Moment hierarchy for the spin-1/2 XY model on a modulated triangular lattice, J = (0.6, 1)

Spins 1/2 with Pauli matrices X, Y, Z sit on an infinite triangular lattice with a periodic pattern of couplings. Its 2D cell has three sites (A1 to A3), and A2(1,0) is A2 shifted by (1,0) cells. Each cell's nine bonds form two symmetry classes:
class 1, J₁ = 0.6: A1–A2, A1–A3, A2–A3 (making triangles)
class 2, J₂ = 1: A1–A2(1,0), A1–A2(1,−1), A1–A3(0,−1), A1–A3(1,−1), A2–A3(−1,0), A2–A3(0,−1) (making a connected net)
H = Σ J (XᵢXⱼ + YᵢYⱼ) counts each bond once. Bound the ground-state energy per site, e.

Bounds and proved ranges are rounded outwards (lower ends down, upper ends up). Gaps and percentages come from the printed numbers.

Let t₁, t₂ be the means of ⟨XX + YY⟩ over each class. Then e = 0.6 t₁ + 2t₂. Averaged over spin rotations about z, a bond has ⟨XX⟩ = ⟨YY⟩ = t/2. Squares give a first bound. Products are symmetrized, so that anticommuting strings cancel, and a string outside H is bounded by ±1.
Call A1 site 0 and A2, A3, A2(1,0), A3(0,−1), A2(1,−1), A3(1,−1) sites 1 to 6, with T₁ = X₀X₁+X₀X₂+Y₀Y₁+Y₀Y₂ and T₂ = X₀X₃+X₀X₄+X₀X₅+X₀X₆+Y₀Y₃+Y₀Y₄+Y₀Y₅+Y₀Y₆. For V = 5.84 + 0.57 T₁ + T₂,
  0 ≤ V² = 34.1056 + 6.6576 T₁ + 11.68 T₂ + 0.3249 T₁² + 1.14 T₁T₂ + T₂².
On average T₁ = 2t₁, T₂ = 4t₂, T₁² ≤ 8 + 2t₁, T₁T₂ ≤ 12 + 2t₂ and T₂² ≤ 28 + 2t₁ + 4t₂, so 15.965 t₁ + 53t₂ ≥ −78.3848.
Multiplying by 0.03758 gives e ≥ −2.94571 + R, with the remainder R = 0.00004 t₁ + 0.00826 t₂ (rounded away from zero). Since t₁ ≥ −2 and t₂ ≥ −2, R ≥ −0.0166. So e ≥ −2.9624.

Any state bounds e from above. These repeat a unit along the given cell vectors, perhaps with commuting or disjoint gates on top, so that interval arithmetic can evaluate them on the infinite lattice.
optimized unit | repeated by | e ≤
three unentangled spins | (1,0) (0,1) | −1.3 + 10⁻⁶
three spins with 9 commuting gates exp(−iθSᶻSᶻ), one a bond, in local axes | (1,0) (0,1) | −1.3832
one 12-site cluster | (2,0) (0,2) | −1.3718
one 12-site cluster joined by two 4-site gates | (2,0) (0,2) | −1.4013

The matrix ⟨P†Q⟩ over any list of operators is positive semidefinite in every state. A ground state averaged over symmetries keeps its energy, so entries can be equated under translations and 6 point operations, and many vanish or coincide by spin symmetries and time reversal. Optimizing over the remaining entries, or moments, is a semidefinite program, whose dual certificate is verified in interval arithmetic. The list is centred on A1, with 1 included, and reach is the sum of an operator's sites' distances from the centre, in bonds. For example, with A1, A2, A2(1,0), A3 as sites 0 to 3, the matrix's real part includes
P \ Q | X₀ | X₁ | X₂ | iZ₀Y₂ | iZ₀Y₃
X₀ | 1 | (1/2)t₁ | (1/2)t₂ | (1/2)t₂ | (1/2)t₁
X₁ | (1/2)t₁ | 1 | ⟨X₁X₂⟩ | 0 | 0
X₂ | (1/2)t₂ | ⟨X₁X₂⟩ | 1 | −⟨Z₀Z₂⟩ | 0
iZ₀Y₂ | (1/2)t₂ | 0 | −⟨Z₀Z₂⟩ | 1 | (1/2)t₂
iZ₀Y₃ | (1/2)t₁ | 0 | 0 | (1/2)t₂ | 1

rung | operators added (how many) | moments | e ≥ | relative gap to −1.4013 | uncertified t₁, t₂ | seconds
1 | X, Y, Z to reach 1 (21); H's own bond strings to reach 1 (12) | 12 | −2.0301 | 45% | −0.78, −0.78 | <0.1
2 | X, Y, Z to reach 2 (57); H's own bond strings to reach 4 (84) | 225 | −1.7334 | 24% | −0.67, −0.67 | 0.1
3 | other Pauli strings on bonds to reach 2 (84) | 404 | −1.6181 | 15% | −0.60, −0.63 | 0.2
4 | products of spins two steps apart to reach 2 (189) | 1269 | −1.5838 | 13% | −0.58, −0.62 | 1
5 | three-spin products to reach 2 (405) | 1269 | −1.5336 | 9.4% | −0.55, −0.60 | 3
6 | X, Y, Z to reach 3 (111); H's own bond strings to reach 6 (180); other Pauli strings on bonds to reach 4 (294) | 4251 | −1.5087 | 7.7% | −0.53, −0.59 | 36
Three-spin products live on connected triples.

Starting from rung 5's −1.5336, each group of operators is either dropped or extended by one shell, and the extensions' gains were used to choose rung 6:
operators | e ≥ if dropped | next reach (how many) | moments | e ≥ if extended
X, Y, Z | −1.5336 | 3 (111) | 2297 | −1.5293
H's own bond strings | −1.5483 | 5 (144) | 1834 | −1.5263
other Pauli strings on bonds | −1.5387 | 3 (210) | 2007 | −1.5174
products of spins two steps apart | −1.5449 | 3 (405) | 2838 | −1.5218
three-spin products | −1.5838 | not run | – | –
Dropping three-spin products costs most, 0.0502 or 38% of that rung's gap. Of the extensions that were run, that of other Pauli strings on bonds gains most, 0.0162 or 12% of that rung's gap. Adding other Pauli strings on bonds gained 0.1153 at first, but only 0.0051 of that is lost by dropping them now.

Rung 6 raises the −2.9624 worked out above to −1.5087, with a separate certificate that isn't printed. So −1.5087 ≤ e ≤ −1.4013, which is 0.1013 to 0.2087 below the unentangled state's −1.3. Diagonalizing 12 sites with periods (2,−2) (1,1) gives an uncertified −1.4894. Minimizing and maximizing a mean under rung 5 and e ≤ −1.4013 bounds it too.
symmetry-averaged mean | rung 6, uncertified | best trial state | proved range
t₁ | −0.531 | −0.491 | −0.657 to −0.194
t₂ | −0.595 | −0.553 | −0.643 to −0.503
XX on A1–A1(1,0) (2 steps) | 0.349 | not run | −0.041 to 0.563
XX on A1–A1(1,−1) (2 steps) | 0.349 | not run | −0.150 to 0.625
XX on A1–A2(−1,0) (3 steps) | −0.199 | not run | −0.420 to 0.450
XX on A1–A2(2,0) (3 steps) | −0.192 | not run | −0.432 to 0.320
XX on A1–A1(2,0) (4 steps) | 0.362 | not run | not run

At other values of J₁, rung 5 and a state with commuting gates, its repeating unit and angles chosen afresh for each row, give these bounds, beside the rung's uncertified means:
J₁ | e ≥ | e ≤ | relative gap | t₁ | t₂ | XX on A1–A1(1,0)
0 | −1.2935 | −1.0942 | 18% | 0.13 | −0.65 | 0.03
0.2 | −1.3379 | −1.1872 | 13% | −0.39 | −0.63 | 0.28
0.4 | −1.4285 | −1.2836 | 11% | −0.50 | −0.61 | 0.33
0.8 | −1.6456 | −1.4856 | 11% | −0.57 | −0.59 | 0.36
1 | −1.7616 | −1.5905 | 11% | −0.59 | −0.59 | 0.37
1.4 | −2.0005 | −1.8067 | 11% | −0.61 | −0.58 | 0.36